Glauber dynamics of a lattice gas on the rectangular lattice

Every site of the rectangular lattice (each site has 2 horizontal bonds and 2 vertical bonds) has a particle (●) or none (○). A configuration's weight has a factor 3 per horizontal bond with both ends occupied, 2 per vertical bond with both ends occupied and 1/3 per particle. At rate 1 each site is redrawn given the rest. Bound the generator's least nonzero decay rate Δ, for all large periodic systems whose sides are multiples of 6 cells.

All bounds and ranges are rounded outwards (lower limits down, upper ones up). The percentage width comes from the printed bounds.

Dobrushin's bound. A one-site difference between two coupled copies heals at rate 1. It spreads to a neighbour no faster than its influence, the total variation by which it changes that neighbour's law. So Δ ≥ 1 − Σ influence. Throughout, outside neighbours are treated as independent, even if shared or adjacent, which only adds cases. A site's law, as one neighbour (the partner) changes, with one row for each value of its odds:
other neighbours | odds ●:○ without the partner | P(●) if the partner is ●, ○ | influence
horizontal bond:
horizontal ●, vertical ●● | 4:1 | 12/13, 4/5 | 8/65
horizontal ●, vertical ●○ | 2:1 | 6/7, 2/3 | 4/21
horizontal ●, vertical ○○ | 1:1 | 3/4, 1/2 | 1/4
horizontal ○, vertical ●● | 4:3 | 4/5, 4/7 | 8/35
horizontal ○, vertical ●○ | 2:3 | 2/3, 2/5 | 4/15
horizontal ○, vertical ○○ | 1:3 | 1/2, 1/4 | 1/4
vertical bond:
horizontal ●●, vertical ● | 6:1 | 12/13, 6/7 | 6/91
horizontal ●●, vertical ○ | 3:1 | 6/7, 3/4 | 3/28
horizontal ●○, vertical ● | 2:1 | 4/5, 2/3 | 2/15
horizontal ●○, vertical ○ | 1:1 | 2/3, 1/2 | 1/6
horizontal ○○, vertical ● | 2:3 | 4/7, 2/5 | 6/35
horizontal ○○, vertical ○ | 1:3 | 2/5, 1/4 | 3/20
Here 1 − (2·4/15 + 2·6/35) gives Δ ≥ 13/105.

Pairs. Minus the generator is a sum H of projectors hₓ = 1 − (conditional average over site x), which commute unless adjacent, so H² ≥ H + Σ{h,h′} over bonds. Also {h,h′} ≥ −c(h + h′), with c the two sites' maximal correlation given the rest. The largest distinct values:
bond | their odds without each other | joint weights | c²
horizontal | 2:3, 2:3 | [[4,2], [2,3]] | 8²/(6·5·6·5) = 16/225
vertical | 2:3, 2:3 | [[8,6], [6,9]] | 36²/(14·15·14·15) = 36/1225
So the largest c on each bond equals the largest influence, and this gains nothing on Dobrushin.

The coefficient of h may depend on the other sites, which h leaves alone. An exact check shows {h,h′} + ah + a′h′ ≥ 0 with these a, listed by the site's odds without its partner, for partner ●, ○:
vertical bond: 6:1 → 0.1, 0.03; 3:1 → 0.13, 0.05; 2:1 → 0.17, 0.06; 2:3 → 0.28, 0.09; 1:1 → 0.24, 0.09; 1:3 → 0.27, 0.12
horizontal bond: 4:1 → 0.27, 0.03; 4:3 → 0.37, 0.09; 2:1 → 0.29, 0.08; 2:3 → 0.36, 0.19; 1:1 → 0.32, 0.17; 1:3 → 0.39, 0.26
Over its bonds, a site's a add up, for example, to 0.03 + 0.13 + 2·0.29 = 0.74 amid horizontal ●●, vertical ●○; 2·0.17 + 0.03 + 0.37 = 0.74 amid horizontal ●○, vertical ●●; 0.06 + 0.24 + 0.08 + 0.36 = 0.74 amid horizontal ●○, vertical ●○; 2·0.05 + 2·0.32 = 0.74 amid horizontal ●●, vertical ○○; 2·0.09 + 0.17 + 0.39 = 0.74 amid horizontal ●○, vertical ○○; 2·0.28 + 2·0.09 = 0.74 amid horizontal ○○, vertical ●●; 0.09 + 0.27 + 2·0.19 = 0.74 amid horizontal ○○, vertical ●○; 2·0.12 + 2·0.26 = 0.76 amid horizontal ○○, vertical ○○. The largest possible sum is 0.76, so Δ ≥ 0.24.

Clusters. A semidefinite program shares the products in H² among the bonds and the connected sets of k sites, so that each set's Σb{h,h′} + Σah is ≥ 0 for every boundary. Then Δ ≥ 1 − Σa, summed over the sets that contain a site.
k | shapes | boundary cases | Δ ≥ (each a constant) | Δ ≥ (each a depends on the neighbours) | unknowns in the latter | seconds
2 | 2 | 42 | 0.123 | 0.277 | 24 | 0.03
3 | 3 | 312 | 0.152 | 0.323 | 113 | 0.4
4 | 9 | 2428 | 0.184 | 0.375 | 359 | 19
Without the positive products of non-neighbours, k = 4 gives 0.299.

Upper bound. Δ ≤ ⟨H²⟩/⟨H⟩ for any test function. Take Σεₓuₓ, with u = 1, 0 on ●, ○ and ε of one sign. With dₓ = hₓuₓ, the ratio is 1 + 2Σ_bonds Re(ε*ε′)⟨dd′⟩/Σ_sites |ε|²⟨d²⟩. Each average lies between its extremes over all boundary conditions of a surrounding patch:
patch | ⟨d²⟩ | ⟨dd′⟩ horizontal | ⟨dd′⟩ vertical | Δ ≤
8 sites (0.02 s) | 0.1 to 0.187 | −0.0439 to −0.0148 | −0.0273 to −0.0083 | 0.753
10 sites (0.02 s) | 0.103 to 0.169 | −0.0384 to −0.0153 | −0.0243 to −0.0086 | 0.718
14 sites (0.04 s) | 0.105 to 0.152 | −0.0312 to −0.016 | −0.019 to −0.0091 | 0.670
20 sites (0.6 s) | 0.107 to 0.131 | −0.025 to −0.0167 | −0.0151 to −0.0096 | 0.599
Per cell, the last is 1 + (−2·0.0167 − 2·0.0096)/(0.131). So 0.375 ≤ Δ ≤ 0.599, a width of 37% of the upper bound.